Rydberg blockade on a 30-site patch of the kagome lattice, at detuning Δ = 2

30 atoms sit on a triangular grid of spacing 1 (dots are empty):
   .   .   .   .   1   .   .
 .   2   .   3   4   .   .   .
   .   5   .   6   .   7   .
 .   8   9  10  11  12  13  14
   .   .  15   .  16   .   .
17  18  19  20  21  22  23   .
   .  24   .  25   .  26   .
 .   .   .  27  28   .  29   .
   .   .  30   .   .   .   .
A radius of 2.3 blockades 129 pairs. No such pair may be doubly excited. In units of half the Rabi frequency, H = −Σ σˣᵢ − Δk on the allowed configurations, where k counts excited atoms and Δ = 2. Bound the lowest energy E₀.

Bounds, including those on Hψ/ψ, ⟨k⟩ and the cliques' levels, are rounded outwards (lower ones down, upper ones up). Widths come from the printed bounds.

Keeping the blockade only inside the cliques {1,3,4,6}, {2,5,8,9}, {7,12,13,14}, {10,11,15,16,20,21}, {17,18,19,24}, {22,23,26,29}, {25,27,28,30} enlarges the space, which can only lower the energy. Each clique is then a superatom whose drive grows as √size, with lowest level −(2 + √(4 + 4×6))/2 > −3.646 and −(2 + √(4 + 4×4))/2 > −3.237, so E₀ ≥ −3.646 − 6×3.237 = −23.068.

Off-diagonal elements are ≤ 0, so E₀ ≥ min Hψ/ψ for any ψ > 0 (Barta). The N(k) configurations with k excitations leave at most F(k) atoms free to be excited. Take ψ = 0.8ᵏ. Then Hψ/ψ (last column) is lowest for an excited set that leaves the most free:
k | N | such a set | its free atoms | F | −k/0.8 − 2k − 0.8F ≥
0 | 1 | {} | {1…30} | 30 | −24
1 | 30 | {1} | {2,5,8…30} | 25 | −23.25
2 | 306 | {1,2} | {10…30} | 21 | −23.3
3 | 1364 | {1,2,14} | {10,11,15…22,24…30} | 17 | −23.35
4 | 2805 | {1,2,14,17} | {10,11,15,16,20,21,22,25…30} | 13 | −23.4
5 | 2604 | {1,2,14,17,29} | {10,11,15,16,20,21,25,27,30} | 9 | −23.45
6 | 1033 | {1,2,14,17,29,30} | {10,11,15,16,20,21} | 6 | −24.3
7 | 144 | {1,2,10,13,17,25,29} | {} | 0 | −22.75
So this ψ gives E₀ ≥ −24.30. From above, ψ = 1.3ᵏ weights the rows by N×1.69ᵏ ≈ 1, 50.7, 874, 6584, 22,881, 35,898, 24,067, 5670. The unrounded weights give ⟨k⟩ ≥ 4.963, so E₀ ≤ −(2 + 2/1.3)⟨k⟩ ≤ −17.56.

Now let ψ be any function of k. Barta gives E₀ ≥ −23.59 if every ratio r(k) = ψ(k+1)/ψ(k) has F(k)r(k) ≤ 23.59 − 2k − k/r(k−1). Rounding each down:
  r(0) = 23.59/30 → 0.786
  r(1) = (23.59 − 2 − 1/0.786)/25 → 0.812
  r(2) = (23.59 − 4 − 2/0.812)/21 → 0.815
  r(3) = (23.59 − 6 − 3/0.815)/17 → 0.818
  r(4) = (23.59 − 8 − 4/0.818)/13 → 0.823
  r(5) = (23.59 − 10 − 5/0.823)/9 → 0.834
  r(6) = (23.59 − 12 − 6/0.834)/6 → 0.732
and finally 23.59 − 14 − 7/0.732 ≈ 0.027 ≥ 0. This is a tridiagonal eigenproblem with squared off-diagonals (k+1)F(k) = 30, 50, 63, 68, 65, 54, 42. Rayleigh's upper bound replaces F(k) by its mean (k+1)N(k+1)/N(k), giving 30, 2²×306/30 ≈ 40.8, 3²×1364/306 ≈ 40.1, 4²×2805/1364 ≈ 32.9, 5²×2604/2805 ≈ 23.2, 6²×1033/2604 ≈ 14.3, 7²×144/1033 ≈ 6.83.

Or each excited atom brings its own factor:
atoms | neighbours | factor | true occupation ≈
1, 2, 14, 17, 29, 30 | 1: {3,4,6,7} | 1.06 | 0.62
4, 5, 13, 18, 26, 27 | 4: {1,3,6,7,10,11,12} | 0.87 | 0.13
3, 7, 8, 23, 24, 28 | 3: {1,2,4,5,6,9,10,11} | 0.58 | 0.004
6, 9, 12, 19, 22, 25 | 6: {1,3,4,5,7,9,10,11,12,15,16} | 0.61 | 0.02
10, 11, 15, 16, 20, 21 | 10: {3,4,5,6,8,9,11,12,15,16,19,20,21} | 0.61 | 0.11
Of the 8287 configurations, none is worse than the first of these three:
  {2,4,14,15,17,22,27} excited, none free: −14 − 3/1.06 − 2/0.87 − 2/0.61 ≥ −22.408
  none excited, all free: −6×1.06 − 6×0.58 − 6×0.87 − 12×0.61 ≥ −22.380
  {3,7,8,23,24,28} excited, none free: −12 − 6/0.58 ≥ −22.345
So E₀ ≥ −22.408, against −24.30 with one factor.

Barta's and Rayleigh's bounds, each optimized separately, with parameters counted after symmetry and widths relative to the 5.3699 that driving provably gains below −14:
  ψ(k), from the two tridiagonal eigenvalues (7 parameters): [−23.5819, −17.7453], 109%
  a factor per excited atom (5 parameters): [−22.3941, −19.2292], 59%
  × a function of k (11 parameters): [−21.1150, −19.2410], 35%
  × a factor per free atom (16 parameters, 0.3 s): [−19.9893, −19.3494], 12%
  × pair factors at distance 2 in the blockade graph (45 parameters, 0.9 s): [−19.6951, −19.3562], 6.3%
  eigenvector (all 8287 configurations): [−19.3700, −19.3699]

Elsewhere ψ(k) gives [−6.08, −5.36] at Δ = −4, [−14.54, −10.84] at Δ = 0 and [−142.03, −140.34] at Δ = 20. For large Δ the ends approach −7Δ − 42/Δ and −7Δ − 6.83/Δ.